Weighted clusters for the spin-1 bilinear-biquadratic model on the square-octagon lattice, J = (0.5, 1), b = 0.8

Spins 1 sit on the infinite square-octagon lattice (4.8²). Its 2D cell has four sites (A1 to A4), and A4(0,−1) is A4 shifted by (0,−1) cells. Each cell's six bonds form two symmetry classes:
class 1, J₁ = 0.5: A1–A2, A1–A3, A2–A4, A3–A4 (making squares)
class 2, J₂ = 1: A1–A4(0,−1), A2–A3(1,0) (making dimers)
H = Σ J [Sᵢ·Sⱼ + b (Sᵢ·Sⱼ)²] counts each bond once, with b = 0.8 and ħ = 1. Bound the ground-state energy per site, e.

Bounds are rounded outwards (lower ones down, upper ones up). Unless stated otherwise, gaps and percentages come from the printed numbers.

Let c₁, c₂ be the means of ⟨S·S⟩ over each class and q₁, q₂ those of ⟨(S·S)²⟩ over each class. Then e = 0.5 c₁ + 0.5 c₂ + 0.4 q₁ + 0.4 q₂. One bond has S·S = −2, −1, 1 at total spin 0, 1, 2, with levels 0.6, −0.1, 0.9 in class 1; 1.2, −0.2, 1.8 in class 2. Term by term, e ≥ −0.1 − (1/2) × 0.2 = −0.2000.

Any state bounds e from above. These repeat a unit along the given cell vectors, perhaps with commuting or disjoint gates on top, so that interval arithmetic can evaluate them on the infinite lattice.
optimized unit | repeated by | e ≤
eight unentangled spins | (1,1) (1,−1) | 0.6 + 10⁻⁶
two 8-site clusters | (2,0) (0,2) | 0.2875
two 8-site clusters joined by two 3-site and one 2-site gate | (2,0) (0,2) | 0.2743

For Anderson's cluster bound, spread one cell's total couplings, 2 for c₁, 2 for c₂, 1.6 for q₁ and 1.6 for q₂, over the matching terms in a cluster, to make an operator W. Averaged over its symmetry copies, ⟨W⟩ = 4e in the ground state, so e ≥ λ/4 for its lowest eigenvalue λ. The weights can be tuned, and other terms added with weights that cancel over equivalent places, since neither changes that average. These are six of 32 clusters tried with tuned weights, each the best trade-off of bound and simplicity in its size range, except V, picked as a weaker contrast:
I, A1 with its three neighbours: A1, A4(0,−1), A2, A3
II, a class-2 bond with three of its four neighbours: A1, A4(0,−1), A2(0,−1), A2, A3(0,−1)
III, A1 with its three neighbours and three further sites: A1, A4(0,−1), A2, A3, A4, A2(−1,0), A3(1,0)
IV, a class-1 square with its four neighbours: A1, A2, A4, A3, A1(0,1), A2(−1,0), A3(1,0), A4(0,−1)
V, an octagon: A1, A2, A3(1,0), A1(1,0), A4(1,−1), A3(1,−1), A2(0,−1), A4(0,−1)
VI, A1 with its three neighbours and six further sites: A1, A4(0,−1), A2, A3, A4, A1(0,1), A2(−1,0), A3(1,0), A2(0,−1), A3(0,−1)

The table has certified lower bounds on e, with the number of free weights in brackets. The gap is from a row's best bound to the best trial state's energy, relative to 0.7924, that state's depth below the infinite-temperature energy 16/15.
cluster | sites | bonds by class | equal weights | tuned weights | added pair terms | added four-site terms | gap | seconds
I | 4 | 2+1 | 0.0352 | none free | none free | none free | 30% | <0.1
II | 5 | 3+1 | 0.0759 | 0.0812 (4) | 0.1000 (8) | 0.1000 (9) | 22% | 0.2
III | 7 | 4+3 | 0.1168 | 0.1364 (4) | 0.1689 (12) | 0.1698 (33) | 13% | 0.8
IV | 8 | 4+4 | 0.1707 | none free | none free | none free | 13% | 0.1
V | 8 | 4+4 | 0.1026 | none free | none free | none free | 22% | 0.1
VI | 10 | 6+4 | 0.1325 | 0.1780 (8) | 0.1816 (28) | not run | 12% | 29
On VI, tuned weights close 32% of the gap from 0.1325 and added pair terms 2.5%. The 7 sites of III beat the 8 of V by 0.0672.

Number the sites of VI from 1 to 10. Each row's terms share its weight evenly.
for | terms | equal weight | mean in a ground state of that W | tuned weight
c₁ | 1–3, 1–4 | 2/3 | −0.659 | 0.93
c₁ | 2–9, 2–10 | 2/3 | −0.891 | 0.36
c₁ | 3–5, 4–5 | 2/3 | −0.522 | 0.71
c₂ | 1–2 | 0.5 | −0.576 | 0.91
c₂ | 3–8, 4–7 | 1 | −0.971 | 0.73
c₂ | 5–6 | 0.5 | −0.945 | 0.36
q₁ | 1–3, 1–4 | 8/15 | 1.207 | 0.76
q₁ | 2–9, 2–10 | 8/15 | 1.065 | 0.27
q₁ | 3–5, 4–5 | 8/15 | 1.260 | 0.57
q₂ | 1–2 | 0.4 | 1.259 | 0.74
q₂ | 3–8, 4–7 | 0.8 | 1.035 | 0.58
q₂ | 5–6 | 0.4 | 1.070 | 0.28
Equal weights let c₂ be −0.971 on 3–8 but −0.576 on the equivalent 1–2. Tuning gives these two terms the weights 0.37 and 0.91, and both means become −0.918 in a mixture of the tuned W's lowest states. For total Sᶻ = 0, 1, 2, 3, 4, W's lowest levels are 0.7119, 0.7119, 0.7126, 0.7323, 0.9210, and no other sector goes below the least of them. With these rounded weights, interval Cholesky factorization proves W ≥ 0.7119, so e ≥ 0.1779. The table's 0.1780 comes from a separate certificate, with the weights tuned to seven decimals.

That optimum still tells apart operators that the lattice makes equivalent. Added terms equalize the sets (a), (b) and (c) in turn, each the best of up to four tried, using nine of the 20 further free weights.
set | added terms | mean just before its turn | weight
(a) | S·S on 1–7, 1–8 | −0.180 | 0.051
(a) | S·S on 1–9, 1–10 | 0.014 | 0.062
(a) | S·S on 2–3, 2–4 | −0.184 | 0.025
(a) | S·S on 3–6, 4–6 | −0.192 | 0.004
(a) | S·S on 5–7, 5–8 | −0.206 | −0.142
(b) | (S·S)² on 1–7, 1–8 | 1.286 | 0.059
(b) | (S·S)² on 1–9, 1–10 | 1.322 | 0.09
(b) | (S·S)² on 2–3, 2–4 | 1.274 | 0.017
(b) | (S·S)² on 3–6, 4–6 | 1.264 | −0.025
(b) | (S·S)² on 5–7, 5–8 | 1.244 | −0.141
(c) | (S·S)² on 2–7, 2–8 | 1.287 | 0.027
(c) | (S·S)² on 6–7, 6–8 | 1.252 | −0.027
The twelve earlier weights are now 1.074, 0.253, 0.673, 0.803, 0.985, 0.212, 0.842, 0.204, 0.554, 0.657, 0.792, 0.151. With this rounding, W ≥ 0.7240, so e ≥ 0.1810, a gain of 0.0031. With unrounded weights, the three steps bring 55%, 41% and 4% of the gain. The table's 0.1816 comes from a separate certificate, with all 28 free weights tuned to seven decimals.

The best lower bound is the table's entry for VI with added pair terms, whose certificate isn't printed. So 0.1816 ≤ e ≤ 0.2743, which is 0.3257 to 0.4184 below the unentangled state's 0.6. Diagonalizing 8 sites with periods (1,1) (1,−1) gives an uncertified 0.2964, which the upper bound rules out for the infinite lattice.
uncertified mean | optimum of cluster VI | best trial state | difference × coefficient in e
c₁ | −0.5940 | −0.5341 | 0.0300
c₂ | −0.9280 | −0.9762 | −0.0241
q₁ | 1.2589 | 1.3999 | 0.0564
q₂ | 1.0977 | 1.1735 | 0.0303
The last column adds up to 0.0926, which differs from cluster VI's gap of 0.0927 owing to rounding.

Reusing cluster IV, without added terms, at other values of b gives these bounds, beside its uncertified means:
b | e ≥ | c₁ | c₂ | q₁ | q₂
0.2 | −0.8548 | −1.17 | −1.47 | 2.11 | 2.55
0.4 | −0.4094 | −1.16 | −1.33 | 2.04 | 2.14
0.6 | −0.0799 | −0.76 | −1.03 | 1.43 | 1.30
1 | 0.3978 | −0.53 | −0.86 | 1.15 | 1.03
1.2 | 0.6102 | −0.47 | −0.83 | 1.10 | 1.01
1.6 | 1.0266 | −0.42 | −0.82 | 1.06 | 1.00
Used as a trial state at another b, the original ground state has energy e + (0.5 q₁ + 0.5 q₂)(b − 0.8), which can't be below that row's bound. Since e ≤ 0.2743, b = 0.4 gives 0.5 q₁ + 0.5 q₂ ≤ (−0.4094 − 0.2743)/(−0.4) ≤ 1.710.